Moment hierarchy for the spin-1/2 Heisenberg model on the bilayer triangular lattice, J = (1, 0.6)

Spins 1/2 sit on the infinite bilayer triangular lattice. Its 2D cell has two sites (A1, A2), and A1(1,0) is A1 shifted by (1,0) cells. Each cell's seven bonds form two symmetry classes:
class 1, J₁ = 1: A1–A1(1,0), A1–A1(0,1), A1–A1(1,−1), A2–A2(1,0), A2–A2(0,1), A2–A2(1,−1) (in a layer, making separate nets)
class 2, J₂ = 0.6: A1–A2 (rungs, making dimers)
H = Σ J Sᵢ·Sⱼ counts each bond once, with ħ = 1. Bound the ground-state energy per site, e.

Bounds and proved ranges are rounded outwards (lower ends down, upper ends up), and a tiny safety margin can shift even round values. Gaps and percentages come from the printed numbers.

Let c₁, c₂ be the means of ⟨S·S⟩ over each class. Then e = 3c₁ + 0.3 c₂. Squares give a first bound. Their four-spin terms cancel by S×S = iS, and an unbonded pair is given its extreme S·S.
Let S be A1's spin, and L₁ the sum over A1(1,0), A1(−1,0), A1(0,1), A1(0,−1), A1(1,−1), A1(−1,1) and L₂ the spin of A2. For U = −3.4 S − 0.5 L₁ − 0.3 L₂ + iS×(L₁ + 0.7 L₂) and V = 1.7 + S·(L₁ + 0.7 L₂),
  0 ≤ U†·U + V² = 11.56 + 11.6 S·L₁ + 8.27 S·L₂ + L₁² + 1.35 L₁·L₂ + 0.4575 L₂².
On average S·L₁ = 6c₁, S·L₂ = c₂, L₁² ≤ 9 + 12c₁, L₁·L₂ ≤ 1.5 and L₂² = 0.75, so 81.6 c₁ + 8.27 c₂ ≥ −22.928125.
Multiplying by 0.03676 gives e ≥ −0.84284 + R, with the remainder R = 0.00039 c₁ − 0.00401 c₂ (rounded away from zero). Since c₁ ≥ −3/4 and c₂ ≤ 1/4, R ≥ −0.0013. So e ≥ −0.8442.

Any state bounds e from above. These repeat a unit along the given cell vectors, perhaps with commuting or disjoint gates on top, so that interval arithmetic can evaluate them on the infinite lattice.
optimized unit | repeated by | e ≤
six unentangled spins | (1,1) (1,−2) | −0.45 + 10⁻⁶
six spins with 21 commuting gates exp(−iθSᶻSᶻ), one a bond, in local axes | (1,1) (1,−2) | −0.5590
two 12-site clusters | (3,0) (2,−4) | −0.5347
one 16-site and one 2-site cluster joined by three 4-site and two 3-site gates | (4,−5) (1,1) | −0.5677

The matrix ⟨P†Q⟩ over any list of operators is positive semidefinite in every state. A ground state averaged over symmetries keeps its energy, so entries can be equated under translations and 24 point operations, and many vanish or coincide by spin symmetries and time reversal. Optimizing over the remaining entries, or moments, is a semidefinite program, whose dual certificate is verified in interval arithmetic. The list is centred on A1, with 1 included, and reach is the sum of an operator's sites' distances from the centre, in bonds. For example, with A1, A1(1,0), A2 as sites 0 to 2, the matrix's real part, summed over components, includes
P \ Q | S₀ | S₁ | S₂ | iS₀×S₁ | iS₀×S₂
S₀ | 3/4 | c₁ | c₂ | −c₁ | −c₂
S₁ | c₁ | 3/4 | ⟨S₁·S₂⟩ | c₁ | 0
S₂ | c₂ | ⟨S₁·S₂⟩ | 3/4 | 0 | c₂
iS₀×S₁ | −c₁ | c₁ | 0 | 3/8 − (1/2)c₁ | (1/2)⟨S₁·S₂⟩
iS₀×S₂ | −c₂ | 0 | c₂ | (1/2)⟨S₁·S₂⟩ | 3/8 − (1/2)c₂

rung | operators added (how many) | moments | e ≥ | relative gap to −0.5677 | uncertified c₁, c₂ | seconds
1 | Sᵢ to reach 1 (8) | 5 | −1.3501 | 138% | −0.38, −0.75 | <0.1
2 | Sᵢ to reach 3 (56) | 27 | −1.3501 | 138% | −0.38, −0.75 | <0.1
3 | Sᵢ·Sⱼ on bonds to reach 6 (151) | 156 | −0.9308 | 64% | −0.25, −0.60 | 0.5
4 | Sᵢ×Sⱼ on bonds to reach 5 (121) | 358 | −0.6832 | 20% | −0.20, −0.29 | 1
5 | rank-2 SᵢSⱼ on bonds to reach 6 (151) | 407 | −0.6832 | 20% | −0.20, −0.29 | 1
6 | products of spins two steps apart to reach 2 (99) | 915 | −0.6669 | 17% | −0.19, −0.29 | 4
7 | three-spin products to reach 2 (84) | 989 | −0.6607 | 16% | −0.19, −0.30 | 3
8 | Sᵢ·Sⱼ on bonds to reach 9 (403); Sᵢ×Sⱼ on bonds to reach 7 (241); rank-2 SᵢSⱼ on bonds to reach 10 (457); three-spin products to reach 3 (228) | 2856 | −0.6485 | 14% | −0.19, −0.30 | 72
Rank 2 is the symmetric traceless part of the tensor product, and pairs two steps apart get all three products. Three-spin products live on connected triples, as Sᵢ(Sⱼ·Sₖ) and Sᵢ·(Sⱼ×Sₖ). The levels of a two-arm star require c₁ + c₂ ≥ −1, but rungs 1 and 2 have −1.13 and −1.13. Rung 3 has −0.85.

Starting from rung 7's −0.6607, each group of operators is either dropped or extended by one shell, and the extensions' gains were used to choose rung 8:
operators | e ≥ if dropped | next reach (how many) | moments | e ≥ if extended
Sᵢ | −0.6728 | 4 (98) | 1200 | −0.6596
Sᵢ·Sⱼ on bonds | −0.6621 | 7 (241) | 1152 | −0.6600
Sᵢ×Sⱼ on bonds | −0.6706 | 6 (151) | 989 | −0.6600
rank-2 SᵢSⱼ on bonds | −0.6607 | 7 (241) | 1475 | −0.6607
products of spins two steps apart | −0.6692 | 3 (207) | 1284 | −0.6585
three-spin products | −0.6669 | 3 (228) | 1259 | −0.6529
Dropping Sᵢ costs most, 0.0121 or 13% of that rung's gap. Of the extensions that were run, that of three-spin products gains most, 0.0078 or 8.4% of that rung's gap. Adding Sᵢ·Sⱼ on bonds gained 0.4193 at first, but only 0.0014 of that is lost by dropping them now.

Rung 8 raises the −0.8442 worked out above to −0.6485, with a separate certificate that isn't printed. So −0.6485 ≤ e ≤ −0.5677, which is 0.1177 to 0.1985 below the unentangled state's −0.45. Diagonalizing 18 sites with periods (3,0) (0,3) gives an uncertified −0.6497, which the lower bound rules out for the infinite lattice. Minimizing and maximizing a mean under rung 7 and e ≤ −0.5677 bounds it too.
symmetry-averaged mean | rung 8, uncertified | best trial state | proved range
c₁ | −0.186 | −0.161 | −0.201 to −0.130
c₂ | −0.297 | −0.281 | −0.584 to 0.108
S·S on A1–A2(1,0) (2 steps) | 0.104 | not run | −0.068 to 0.141
S·S on A1–A1(1,1) (2 steps) | 0.170 | not run | ≥ −0.051
S·S on A1–A2(1,1) (3 steps) | −0.165 | not run | −0.331 to 0.204
S·S on A1–A2(2,0) (3 steps) | 0.058 | not run | ≥ −0.265
S·S on A1–A2(2,1) (4 steps) | 0.086 | not run | not run

At other values of J₂, rung 7 and a state with commuting gates, its repeating unit and angles chosen afresh for each row, give these bounds, beside the rung's uncertified means:
J₂ | e ≥ | e ≤ | relative gap | c₁ | c₂ | S·S on A1–A2(1,0)
0.2 | −0.6130 | −0.5214 | 18% | −0.20 | −0.17 | 0.08
0.4 | −0.6335 | −0.5441 | 16% | −0.20 | −0.24 | 0.10
0.8 | −0.6934 | −0.5988 | 16% | −0.18 | −0.35 | 0.11
1 | −0.7309 | −0.6309 | 16% | −0.18 | −0.40 | 0.12
1.4 | −0.8184 | −0.7050 | 16% | −0.16 | −0.48 | 0.12